Young-diagram inequalities for the SU(4) trimerized chain

For each n ∈ ℤ, the sites aₙ, bₙ and cₙ have four states (colours), P swaps two sites, and

H = Σₙ [P(aₙ, bₙ) + P(bₙ, cₙ) + 2 P(cₙ, aₙ₊₁)].

Bound the ground-state energy per cell, e, in exact rationals.

Bounds and percentage ranges are rounded outwards (lower ends down, upper ends up), but values after ≈ are rounded to the nearest. The gap and percentages come from the printed bounds.

Averaged over n, let x = ⟨P(aₙ, bₙ) + P(bₙ, cₙ)⟩/2 and y = ⟨P(cₙ, aₙ₊₁)⟩, so that e = 2x + 2y. A block here is two groups of sites, with one coupling inside each and one between them. The sum P(A) of all swaps in a group equals Σ(column − row) over the boxes of its Young diagram, which has at most four rows and is written by row lengths. The swaps across are P(A; B) = P(A ∪ B) − P(A) − P(B), and α⊗β → γ gives the diagrams of A, B and A ∪ B. A block's lowest level, averaged over its images under the lattice's symmetries, is a linear inequality on the means, and a linear program combines these.

Single bonds give x ≥ −1 and y ≥ −1, so e ≥ −2 − 2 = −4. Such blocks of three, four, five or six gain nothing in x and y alone.

Bring in the uncoupled p = ⟨P(bₙ, aₙ₊₁) + P(cₙ, bₙ₊₁)⟩/2, which must cancel in the end:
- 2P(b₁, a₂; c₁) − P(b₁, a₂) is least for [11]⊗[1] → [111], at 2(−3 + 1) − (−1) = −3, tied with [2]⊗[1] → [21], so 2x + 2y − p ≥ −3.
- P(c₁, a₂, c₂, a₃; b₂) is least for [211]⊗[1] → [2111], at −5 + 2 = −3, so x + p ≥ −3/2.
Then e = (2/3)(2x + 2y − p) + (2/3)(x + p) + (2/3)y ≥ −2 − 1 − 2/3 = −11/3 ≈ −3.6667. An optimal point is x = −5/6, y = −1, p = −2/3.

All two-group blocks of up to six among seven consecutive sites (ordered a₁, b₁, c₁, a₂, …), with 12 unknowns, give e ≥ −688/189 ≈ −3.6402 from 9 inequalities, a separate certificate that is not printed. The uncoupled p was picked with hindsight, by trying subsets of the means in this program's certificate.

From above, take products of antisymmetrized blocks. A swap is −1 inside one, and between blocks its mean is the chance of equal colours. Periods of 1, 2, 3 and 4 cells were searched.
- Single sites, repeated every cell: give colour 1 to a₁, colour 2 to b₁ and colour 3 to c₁. Then x = 0 and y = 0, so e ≤ 0.
- Pairs, repeated every cell: antisymmetrize c₁a₂ in colours {1, 2}; give colour 3 to b₁. Then x = 0 and y = −1, so e ≤ −2.
- Up to four sites, repeated every four cells: antisymmetrize b₁c₁a₂ in colours {1, 2, 3}, b₂c₂a₃b₃ in a singlet, c₃a₄b₄ in colours {1, 2, 3} and c₄a₅ in colours {1, 4}. Then x = (2×1/6 + 2×1/4 − 4×1)/8 = −19/48 and y = −1, so e ≤ −67/24 ≈ −2.7917.

Numerically, weighted clusters of 8 sites certify e ≥ −3.506 (0.8 s for the best cluster tried), and a matrix-product state of bond dimension 32 certifies e ≤ −3.363 (4 s). The gap between the rational bounds −688/189 (from all two-group blocks) and −67/24 is 0.849, about 19% of the best upper bound's depth below the infinite-temperature energy of 1. By the numerical bounds, the rational lower bound's own error is 15 to 33% of that gap.

The matrix-product state has x = −0.737, y = −0.945 and p = −0.475 (uncertified). Its excess over −11/3, which includes its own error, is the sum of each inequality's slack times its multiplier:

inequality | slack | multiplier | product
2x + 2y − p ≥ −3 | 0.111 | 2/3 | 0.074
x + p ≥ −3/2 | 0.288 | 2/3 | 0.192
y ≥ −1 | 0.055 | 2/3 | 0.037

These products, from the rounded means, add up to 0.303.